Sturmian bounds for H₁₃¹²⁺ as a capped hexagonal antiprism

Nuclei 1–6 (charge 1) are at height z = 0.24, 0.6 from the z axis, at azimuths 0°, 60°, …, 300°; nuclei 7–12 (charge 1) are at height z = −0.24, 0.6 from the z axis, at azimuths 30°, 90°, …, 330°; nucleus 13 (charge 1) is at (0,0,0.6). They are held fixed. An electron in ℝ³, at distances r₁, …, r₁₃ from them, has H = −½Δ − 1/r₁ − … − 1/r₁₃ in atomic units. We enclose its ground energy E.

Bounds are rounded outwards (lower ones down, upper ones up), and the ratios Mv/v up for E's lower bound and down for its upper one. Gaps and percentages of −E come from the printed bounds.

The point group C₆v makes the sites within {1–6} and {7–12} equivalent. The table gives the distances Rᵢⱼ, the potential of the other charges Zⱼ, and ⟨H⟩ (rounded up) in each nucleus's own 1s orbital. Distances, overlaps and matrices are shown rounded, but used unrounded.
site | to 1–6 | to 7–12 | to 13 | Σ Zⱼ/Rᵢⱼ | 1s energy
1 | 0.6 (×2), 1.04 (×2), 1.2 | 0.572 (×2), 0.975 (×2), 1.25 (×2) | 0.6997 | 14.7 | −9.67
7 | 0.572 (×2), 0.975 (×2), 1.25 (×2) | 0.6 (×2), 1.04 (×2), 1.2 | 1.03 | 14.2 | −9.56
13 | 0.6997 (×6) | 1.03 (×6) | – | 14.4 | −9.79
Site 13 gives E ≤ −9.79, and merging all 13 units of charge gives E ≥ −84.5.

In the inner product of −½Δ + k²/2, k/rᵢ = Σₙ Pᵢₙ/n, where Pᵢₙ projects on the n² Sturmians of shell n about site i (hydrogen orbitals, all with exponent k). So H ≥ −k²/2 exactly when K = Σ ZᵢPᵢₙ/n is at most k (Birman–Schwinger). Past shell N, replacing 1/n by 1/(N+1) raises K and gives a lower bound on E, while replacing it by 0 gives an upper bound. As Σₙ Pᵢₙ = 1, either leaves a finite matrix.

For N = 1, K ≤ 6.5 + ½Σ ZᵢPᵢ₁, and that sum's nonzero eigenvalues are those of Mᵢⱼ = S(Rᵢⱼ)Zⱼ, with the overlap S(R) = (1+kR)e^(−kR). For a positive v, the top one lies between the least and greatest (Mv)ᵢ/vᵢ (Collatz–Wielandt). At k = 7.3, S(0.572) = 0.080, S(0.6) = 0.067, S(0.6997) = 0.037, S(0.975) = 0.0066, S(1.03) = 0.0046, S(1.04) = 0.0044, S(1.2) = 0.0015 and S(1.25) = 0.0011. Here are M, with its columns summed over equivalent sites, and a v:
M | 1–6 | 7–12 | 13 | v | Mv/v
1 | 1.145 | 0.175 | 0.037 | 1 | 1.357
7 | 0.175 | 1.145 | 0.005 | 1 | 1.325
13 | 0.222 | 0.027 | 1 | 1 | 1.250
So K ≤ 6.5 + 1.357/2 ≤ 7.3, and E ≥ −26.645.
For the upper bound, K ≥ Σ ZᵢPᵢ₁. At k = 3.5, S(0.572) = 0.406, S(0.6) = 0.380, S(0.6997) = 0.298, S(0.975) = 0.145, S(1.03) = 0.124, S(1.04) = 0.122, S(1.2) = 0.078 and S(1.25) = 0.067. Here are M, with its columns summed over equivalent sites, and a v:
M | 1–6 | 7–12 | 13 | v | Mv/v
1 | 2.081 | 1.236 | 0.298 | 14 | 3.505
7 | 1.236 | 2.081 | 0.124 | 13 | 3.536
13 | 1.788 | 0.747 | 1 | 13 | 3.671
So K reaches 3.505 ≥ 3.5, and E ≤ −6.125.

More shells, with k tuned, give these bounds in interval arithmetic. Only functions invariant under C₆v are needed, as the ground state is positive.
N | functions | tail 13/(N+1) | lower | upper | gap/(−E) | time
1 | 3 | 13/2 | −25.8 | −6.1 | 123% | 20 ms
2 | 11 | 13/3 | −17.4 | −10.8 | 41% | 10 ms
3 | 26 | 13/4 | −16.3 | −14.3 | 12% | 10 ms
4 | 50 | 13/5 | −16.08 | −15.73 | 2.2% | 20 ms
6 | 133 | 13/7 | −16.044 | −16.006 | 0.24% | 30 ms
8 | 279 | 13/9 | −16.039 | −16.025 | 0.087% | 50 ms
12 | 827 | 1 | −16.0353 | −16.0308 | 0.028% | 0.5 s
16 | 1833 | 13/17 | −16.0344 | −16.0322 | 0.014% | 3.3 s
From N = 8 to 16 the gap falls like N^−2.7. The upper bound passes site 13's −9.79 by N = 2. An uncertified Ritz calculation in 595 Gaussians gives −16.0332.

A cut only misprices the weight beyond it. Here, uncertified, are the N = 16 trial state's weights ⟨Pᵢₙ⟩ in percent, the Gaussians' ⟨1/rᵢ⟩ = −∂E/∂Zᵢ, and the same derivative of the N = 2 lower bound.
site | n=1 | 2 | 3 | 4 | 5 | n>5 | ⟨1/rᵢ⟩ | at N=2
1 | 11.8 | 32.5 | 35.1 | 16.1 | 3.3 | 1.2 | 1.50 | 1.90
7 | 9.3 | 28.9 | 36.4 | 19.7 | 4.4 | 1.3 | 1.41 | 1.81
13 | 13.2 | 37.1 | 37.4 | 10.9 | 0.6 | 0.8 | 1.59 | 1.85
So ⟨−½Δ⟩ ≈ −16.03 + 6×1.50 + 6×1.41 + 1.59 ≈ 3.0. Cutting only some sites from 12 shells to 2 drops the lower bound from −16.04 to −16.62 for {7–12} (3.6% of −E), −16.51 for {1–6} (2.9%) and −16.08 for {13} (0.25%).

Multiplying every length by t, at N = 12, with the nuclear repulsion U ≥ 93.79/t:
t | E | gap/(−E) | E + U at least
0.25 | [−42.1984, −42.1954] | 0.0071% | 332
0.5 | [−27.1664, −27.1626] | 0.014% | 160
0.75 | [−20.1327, −20.1286] | 0.020% | 104
1 | [−16.0353, −16.0308] | 0.028% | 77.7
1.25 | [−13.3444, −13.3396] | 0.036% | 61.6
1.5 | [−11.4382, −11.4330] | 0.045% | 51.0
2 | [−8.9118, −8.9059] | 0.066% | 37.9
E rises with t (Lieb–Simon), so each row's lower bound holds out to the next, starting from −84.5 at t = 0. That keeps E + U above hydrogen's −0.5 for all t ≤ 2.